Moment hierarchy for the transverse-field Ising model on a modulated simple cubic lattice, J = (−0.4, 0.6, 0.6, 1), h = 1.5

Spins 1/2 with Pauli matrices X, Y, Z sit on an infinite simple cubic lattice with a periodic pattern of couplings. Its 3D cell has four sites (A1 to A4), and A4(1,0,0) is A4 shifted by (1,0,0) cells. Each cell's twelve bonds form four symmetry classes:
class 1, J₁ = −0.4: A1–A2, A3–A4(1,0,0) (making dimers)
class 2, J₂ = 0.6: A1–A4(0,0,−1), A1–A4(1,0,−1), A2–A3(0,1,0), A2–A3(−1,1,0) (making chains)
class 3, J₃ = 0.6: A1–A2(1,0,0), A3–A4 (making dimers)
class 4, J₄ = 1: A1–A3, A1–A3(0,1,−1), A2–A4, A2–A4(0,1,−1) (making chains)
H = Σ J ZᵢZⱼ − h Σ Xᵢ counts each bond once, with h = 1.5. Bound the ground-state energy per site, e.

Bounds and proved ranges are rounded outwards (lower ends down, upper ends up), and a tiny safety margin can shift even round values. Gaps and percentages come from the printed numbers.

Let z₁, z₂, z₃, z₄ be the means of ⟨ZZ⟩ over each class and x that of ⟨X⟩ over the sites. Then e = −0.2 z₁ + 0.6 z₂ + 0.3 z₃ + z₄ − 1.5 x. Squares give a first bound. Products are symmetrized, so that anticommuting strings cancel, and a string outside H is bounded by ±1.
Call A1 site 0 and A2, A4(0,0,−1), A4(1,0,−1), A2(1,0,0), A3, A3(0,1,−1) sites 1 to 6, with T₁ = Z₀Z₁, T₂ = Z₀Z₂+Z₀Z₃, T₃ = Z₀Z₄, T₄ = Z₀Z₅+Z₀Z₆ and T₅ = X₀. For V = −1.72 + 0.13 T₁ − 0.2 T₂ − 0.2 T₃ − 0.33 T₄ + T₅,
  0 ≤ V² = 2.9584 − 0.4472 T₁ + 0.688 T₂ + 0.688 T₃ + 1.1352 T₄ − 3.44 T₅ + 0.0169 T₁² − 0.052 T₁T₂ − 0.052 T₁T₃ − 0.0858 T₁T₄ + 0.26 T₁T₅ + 0.04 T₂² + 0.08 T₂T₃ + 0.132 T₂T₄ − 0.4 T₂T₅ + 0.04 T₃² + 0.132 T₃T₄ − 0.4 T₃T₅ + 0.1089 T₄² − 0.66 T₄T₅ + T₅².
On average T₁ = z₁, T₂ = 2z₂, T₃ = z₃, T₄ = 2z₄, T₅ = x, T₁² = 1, T₁T₂ ≥ −2, T₁T₃ ≥ −1, T₁T₄ ≥ −2, T₁T₅ = 0, T₂² ≤ 4, T₂T₃ ≤ 2, T₂T₄ ≤ 4, T₂T₅ = 0, T₃² = 1, T₃T₄ ≤ 2, T₃T₅ = 0, T₄² ≤ 4, T₄T₅ = 0 and T₅² = 1, so −0.4472 z₁ + 1.376 z₂ + 0.688 z₃ + 2.2704 z₄ − 3.44 x ≥ −5.8905.
Multiplying by 0.436 gives e ≥ −2.56826 + R, with the remainder R = −0.00503 z₁ + 0.00007 z₂ + 0.00004 z₃ + 0.01011 z₄ − 0.00016 x (rounded away from zero). Since z₁ ≤ 1, z₂ ≥ −1, z₃ ≥ −1, z₄ ≥ −1 and x ≤ 1, R ≥ −0.01541. So e ≥ −2.5837.

Any state bounds e from above. These repeat a unit along the given cell vectors, perhaps with commuting or disjoint gates on top, so that interval arithmetic can evaluate them on the infinite lattice.
optimized unit | repeated by | e ≤
eight unentangled spins | (1,0,0) (0,1,1) (0,1,−1) | −2.0308
eight spins with 24 commuting gates exp(−iθSᶻSᶻ), one a bond, in local axes | (1,0,0) (0,1,1) (0,1,−1) | −2.0369
two 12-site clusters | (2,1,−1) (1,−1,1) (0,1,1) | −2.0348
one 16-site cluster joined by four 4-site gates | (1,1,−1) (1,−1,1) (1,−1,−1) | −2.0363

The matrix ⟨P†Q⟩ over any list of operators is positive semidefinite in every state. A ground state averaged over symmetries keeps its energy, so entries can be equated under translations and 8 point operations, and many vanish or coincide by spin symmetries and time reversal. Optimizing over the remaining entries, or moments, is a semidefinite program, whose dual certificate is verified in interval arithmetic. The list is centred on A1, with 1 included, and reach is the sum of an operator's sites' distances from the centre, in bonds. For example, with A1, A2, A4(0,0,−1), A2(1,0,0) as sites 0 to 3, the matrix's real part includes
P \ Q | Z₀ | Z₁ | Z₂ | Z₃ | iY₀
Z₀ | 1 | z₁ | z₂ | z₃ | x
Z₁ | z₁ | 1 | ⟨Z₁Z₂⟩ | ⟨Z₁Z₃⟩ | 0
Z₂ | z₂ | ⟨Z₁Z₂⟩ | 1 | ⟨Z₂Z₃⟩ | 0
Z₃ | z₃ | ⟨Z₁Z₃⟩ | ⟨Z₂Z₃⟩ | 1 | 0
iY₀ | x | 0 | 0 | 0 | 1

rung | operators added (how many) | moments | e ≥ | relative gap to −2.0369 | uncertified z₁, z₂, z₃, z₄, x | seconds
1 | X, Y, Z to reach 1 (21); H's own bond strings to reach 1 (6) | 58 | −2.0976 | 3.0% | −0.68, −0.76, −0.72, −0.78, 0.53 | <0.1
2 | X, Y, Z to reach 2 (75); H's own bond strings to reach 3 (36) | 473 | −2.0687 | 1.6% | −0.71, −0.77, −0.75, −0.79, 0.49 | 0.2
3 | other Pauli strings on bonds to reach 1 (48) | 993 | −2.0468 | 0.49% | −0.75, −0.78, −0.76, −0.78, 0.48 | 0.5
4 | X, Y, Z to reach 4 (387) | 3496 | −2.0434 | 0.32% | −0.75, −0.78, −0.77, −0.79, 0.47 | 13

Starting from rung 3's −2.0468, each group of operators is either dropped or extended by one shell, and the extensions' gains were used to choose rung 4:
operators | e ≥ if dropped | next reach (how many) | moments | e ≥ if extended
X, Y, Z | −2.0686 | 3 (189) | 1950 | −2.0442
H's own bond strings | −2.0474 | 5 (114) | 1950 | −2.0463
other Pauli strings on bonds | −2.0687 | not run | – | –
Of the extensions that were run, that of X, Y, Z gains most, 0.0026 or 26% of that rung's gap.

Rung 4 raises the −2.5837 worked out above to −2.0434, with a separate certificate that isn't printed. So −2.0434 ≤ e ≤ −2.0369, which is 0.0061 to 0.0126 below the unentangled state's −2.0308. Diagonalizing 16 sites with periods (1,1,−1) (1,−1,1) (0,1,1) gives an uncertified −2.0376. Minimizing and maximizing a mean under rung 3 and e ≤ −2.0369 bounds it too.
symmetry-averaged mean | rung 4, uncertified | best trial state | proved range
z₁ | −0.754 | −0.784 | −0.841 to −0.584
z₂ | −0.781 | −0.791 | −0.848 to −0.688
z₃ | −0.771 | −0.791 | not run
z₄ | −0.788 | −0.796 | not run
x | 0.471 | 0.457 | 0.395 to 0.562
ZZ on A1–A4 (2 steps) | 0.761 | not run | 0.597 to 0.844
ZZ on A1–A1(1,0,0) (2 steps) | 0.766 | not run | 0.637 to 0.848
ZZ on A1–A1(0,1,0) (3 steps) | −0.760 | not run | −0.849 to −0.585
ZZ on A1–A3(1,0,0) (3 steps) | −0.766 | not run | not run
ZZ on A1–A2(0,1,0) (4 steps) | 0.759 | not run | not run

At other values of h, rung 3 and a state with commuting gates, its repeating unit and angles chosen afresh for each row, give these bounds, beside some of the rung's uncertified means:
h | e ≥ | e ≤ | relative gap | x | ZZ on A1–A4
0 | −1.7001 | −1.6999 | 0.012% | 0.00 | 1.00
0.5 | −1.7370 | −1.7368 | 0.012% | 0.15 | 0.98
1 | −1.8505 | −1.8482 | 0.12% | 0.31 | 0.90
2 | −2.3306 | −2.3077 | 0.99% | 0.66 | 0.52
2.5 | −2.7045 | −2.6689 | 1.3% | 0.83 | 0.23
3.5 | −3.6232 | −3.6112 | 0.33% | 0.96 | 0.02